The magnetization curve of a spin-½ Heisenberg strip with four sites, one triangle and one pentagon per cell

Each cell n ∈ ℤ has spins aₙ, bₙ, cₙ and dₙ of length ½ (ħ = 1), and

H = H₀ − h Sᶻ_total, with H₀ = Σₙ [aₙ·bₙ + dₙ·aₙ₊₁ + aₙ·cₙ + cₙ·aₙ₊₁ + bₙ·dₙ + cₙ·cₙ₊₁].

Bound M, the ground state's Sᶻ per cell, for h ≥ 0.

Bounds on energies, M and h are rounded outwards (lower ones down, upper ones up). Widths come from the printed bounds.

Let e(h) be the ground-state energy per cell. At h = 2, the translates of

K = a₂·b₂ + d₁·a₂ + a₂·c₂ + c₁·a₂ + b₁·d₁ + c₁·c₂ − 2 aᶻ₂ − 0.6 bᶻ₁ − 1.4 bᶻ₂ − cᶻ₁ − cᶻ₂ − 2 dᶻ₁

add up to H. The lowest sectors of K begin at −2.692 for total Sᶻ = 0 (20 states), −3.226 for 1 (15), −3.2331 for 2 (6) and −2.5 for 3 (1). So e(2) ≥ −3.234.

Below, L ≤ e comes in the same way from clusters of up to ten spins, with the best added operator that cancels between translates. These are separate certificates, which are not printed, and L(2) = −3.095 improves on the bound from K. A matrix-product state with ⟨H₀⟩ ≤ ε and magnetization m (both rounded safely) gives e ≤ U = ε − hm, rounded up. Reversing all spins shows that M ≥ 0 for h > 0. A ground state at h is a trial state at h′, so (h′ − h)M ≤ U(h) − L(h′), and the best h′ on each side gives the last column. A cluster certificate proves M = 2 for h > 3.001.

h | ε | m | U | L | proved M
0 | −1.8599 | 0 | −1.8599 | −1.94 | within ±0.28
0.25 | −1.839 | 0.0925 | −1.8621 | −1.953 | 0 to 0.41
0.5 | −1.786 | 0.2385 | −1.9052 | −1.996 | 0 to 0.53
0.75 | −1.6957 | 0.3818 | −1.982 | −2.068 | 0.05 to 0.73
1 | −1.3577 | 0.7507 | −2.1084 | −2.168 | 0.22 to 0.95
1.25 | −1.0837 | 1 | −2.3337 | −2.3436 | 0.66 to 1.02
1.5 | −1.0837 | 1 | −2.5837 | −2.5918 | 0.960 to 1.023
1.75 | −1.0837 | 1 | −2.8337 | −2.842 | 0.980 to 1.046
2 | −1.0837 | 1 | −3.0837 | −3.095 | 0.98 to 1.19
2.25 | −0.5625 | 1.236 | −3.3435 | −3.38 | 1.00 to 1.49
2.5 | −0.0883 | 1.4356 | −3.6773 | −3.722 | 1.18 to 1.64
2.75 | 0.4619 | 1.6436 | −4.058 | −4.086 | 1.35 to 1.77
3 | 1.50001 | 2 | −4.49999 | −4.50001 | 1.65 to 2
3.25 | 1.5 | 2 | −5 | −5 | 2

The trial energy −1.0837 − h exceeds L(1.25) by at most 0.0099 and L(2) by at most 0.0113, so 1 − 0.0099/(h − 1.25) ≤ M ≤ 1 + 0.0113/(2 − h) in between. For 1.4375 ≤ h ≤ 1.8125, this keeps M within 0.94 to 1.07, where 1 is 1/2 of saturation. The trial state at h = 1.25 has, averaged over n, ⟨aᶻₙ⟩ = −0.224, ⟨bᶻₙ⟩ = 0.412, ⟨cᶻₙ⟩ = 0.400, ⟨dᶻₙ⟩ = 0.412, ⟨aₙ·bₙ⟩ = −0.400, ⟨dₙ·aₙ₊₁⟩ = −0.400, ⟨aₙ·cₙ⟩ = −0.302, ⟨cₙ·aₙ₊₁⟩ = −0.302, ⟨bₙ·dₙ⟩ = 0.142 and ⟨cₙ·cₙ₊₁⟩ = 0.179.

At h = 1.75, the rows 1.25 and 2 give (−2.3436 + 2.8337)/0.5 ≤ M ≤ (−2.8337 + 3.095)/0.25. That interval depends on the cluster (a run of sites in the order a₁, b₁, c₁, d₁, a₂, …) as follows. The row b₁…c₂ beats the −3.234 of K on the same cluster, because K has only simple weights and no other added operator.

best of up to three clusters of each length, by the sum of both L | L(1.25) | L(2) | M(1.75) | width, as a part of saturation | time
b₁…c₂ | −2.472 | −3.168 | 0.72 to 1.34 | 31% | 0.1 s
a₁…c₂ | −2.446 | −3.138 | 0.77 to 1.22 | 23% | 0.2 s
a₁…d₂ | −2.435 | −3.131 | 0.79 to 1.19 | 20% | 0.4 s
c₁…c₃ | −2.351 | −3.1 | 0.965 to 1.066 | 5.1% | 2 s
first table (up to 10 spins) | −2.3436 | −3.095 | 0.980 to 1.046 | 3.3% | 9 s

The rounded table can't prove an exactly flat plateau, but it limits how wide one can be. A state of magnetization M has ⟨H₀⟩ ≥ L + hM for every row of the first table. To be a ground state it must lie at or below every trial energy, which is possible only between the fields listed here for chosen values of M.

M | ⟨H₀⟩ ≥ | lowest h | highest h
0 | −1.94 | 0 | (−1.6957 + 1.94)/0.3818 ≤ 0.64
1 | −1.0918 | (−1.0918 + 1.3577)/(1 − 0.7507) ≥ 1.06 | (−0.5625 + 1.0918)/(1.236 − 1) ≤ 2.25